Enclosing the natural occupation numbers of 1,3,4-thiadiazole

1,3,4-Thiadiazole, C₂H₂N₂S, is the planar ring S–CH–N–N–CH, numbered 1 to 5 in that order. The ring atoms lie on a circle in the yz plane, with z pointing from its centre to S1 and numbers increasing from +z towards +y, and outside bonds are radial. Its bonds, and their symmetric copies, are S1–C2 = 1.73, C2–N3 = 1.31, N3–N4 = 1.34 and C–H = 1.09 Å. Ĥ is the Coulomb Hamiltonian of 6 π electrons (38 more are frozen) in 5 orbitals: π₁² π₂² π₃² of Hartree–Fock (RHF) in cc-pVDZ, and the 2 virtual π combinations closest to the STO-3G space. Its rounded integrals define a finite-basis problem, not the continuum one. Energies are in mEh, with totals counted from E(RHF) = −583.271 Eh. The Fock levels are π₁ −598 (25% each on N3 and N4), π₂ −404 (68% on S1), π₃ −392 (33% each on C2 and C5), π₄ 179 (33% each on C2 and C5) and π₅ 290 (33% each on N3 and N4). Percentages are uncertified weights of orbitals on atoms and, below, of vectors in excitations i → a of the RHF determinant (only the largest are listed).

ψ is the lowest of 28 ¹A₁ states (in C₂v), and n₁ ≥ … ≥ n₅ are the eigenvalues of its spin-summed one-electron density matrix. Given sharp floors L under its energy and β under the next level, bound them from the energies E and occupations of trial states φ: the normalized Møller–Plesset wavefunctions through a given order. Bounds are rounded outwards. Widths are taken from the printed bounds; other table entries, intermediate steps and diagnostics use unrounded values.

As an exception, sums of occupations come from their rounded bounds. The margin (±) from Weyl's inequality is rounded up.

The second ¹A₁ level (55% π₂ → π₄), rounded down, is β = 251. A verified Cholesky factorization of Ĥ − β plus a rank-one term proves that only ψ lies below it (this step needs the whole matrix, and is not timed below). A converged Temple bound gives L ≈ −54.9842. By Eckart, the angle between φ and ψ has sin²θ ≤ (E − L)/(β − L). Half of any orbital's occupation is a probability, sin²α, and no measurement separates two states by more than their angle, so α moves by at most θ. By min–max this holds for each n_k.

Order 2 lies 2.5036 above L, so θ ≤ arcsin √(2.5036/305.984) ≈ 0.09058. Its n₄ = 0.0474 has α = 0.1545, so ψ's lies between 2 sin²(0.1545 − θ) and 2 sin²(0.1545 + θ), in [0.008, 0.118]. Its n₃ = 1.9484 has α = 1.4094, so ψ's lies between 2 sin²(1.4094 − θ) and 2 sin²(1.4094 + θ), in [1.875, 1.990]. Weyl's inequality with the trace distance gives only n₄ = 0.0474 ± 0.181, which does not even prove it positive. The last column divides by the uncertified true n₄ = 0.0743.
φ | dimension | ms to find φ | E − L | θ ≤ | true θ (uncertified) | n₃ of φ | of ψ | n₄ of φ | of ψ | width/n₄
RHF | 1 | <0.1 | 55.0 | 0.438 | 0.26 | 2 | [1.640, 2] | 0 | [0, 0.360] | 4.8
order 1 | 16 | 0.2 | 10.7 | 0.189 | 0.12 | 1.9739 | [1.822, 2] | 0.0245 | [0, 0.174] | 2.3
order 2 | 28 | 0.3 | 2.50 | 0.0906 | 0.061 | 1.9484 | [1.875, 1.990] | 0.0474 | [0.008, 0.118] | 1.5
order 3 | 28 | 0.3 | 0.625 | 0.0453 | 0.031 | 1.9340 | [1.897, 1.963] | 0.0608 | [0.033, 0.096] | 0.85
order 4 | 28 | 0.4 | 0.161 | 0.0230 | 0.016 | 1.9268 | [1.908, 1.944] | 0.0678 | [0.052, 0.086] | 0.46
order 6 | 28 | 0.5 | 0.0105 | 0.00587 | 0.0042 | 1.9218 | [1.9171, 1.9263] | 0.0730 | [0.0686, 0.0775] | 0.12
order 8 | 28 | 0.6 | 0.000575 | 0.00138 | 0.00095 | 1.9207 | [1.9196, 1.9218] | 0.0741 | [0.0730, 0.0752] | 0.030

With order 8's θ ≤ 0.00138:
occupation | φ's natural orbital | in φ | α | in ψ
n₁ | 68% π₂ | 1.9934 | 1.5134 | [1.99309, 1.99373]
n₂ | 68% π₁ | 1.9485 | 1.4096 | [1.9476, 1.9494]
n₃ | 100% π₃ | 1.9207 | 1.3703 | [1.9196, 1.9218]
n₄ | 100% π₄ | 0.0741 | 0.1937 | [0.0730, 0.0752]
n₅ | 100% π₅ | 0.0633 | 0.1789 | [0.0623, 0.0643]

The weak occupations, from n₄ on, add up to [0.1353, 0.1395], while 6 less the others gives [0.1350, 0.1398]. Between 0.02 and 1.98, a common rule for choosing active orbitals, lie n₂ to n₅, and provably no others. Lowering L by 0.1 would widen n₄ to [0.061, 0.089], by 1 to [0.037, 0.124] and by 10 to [0.0004, 0.2650].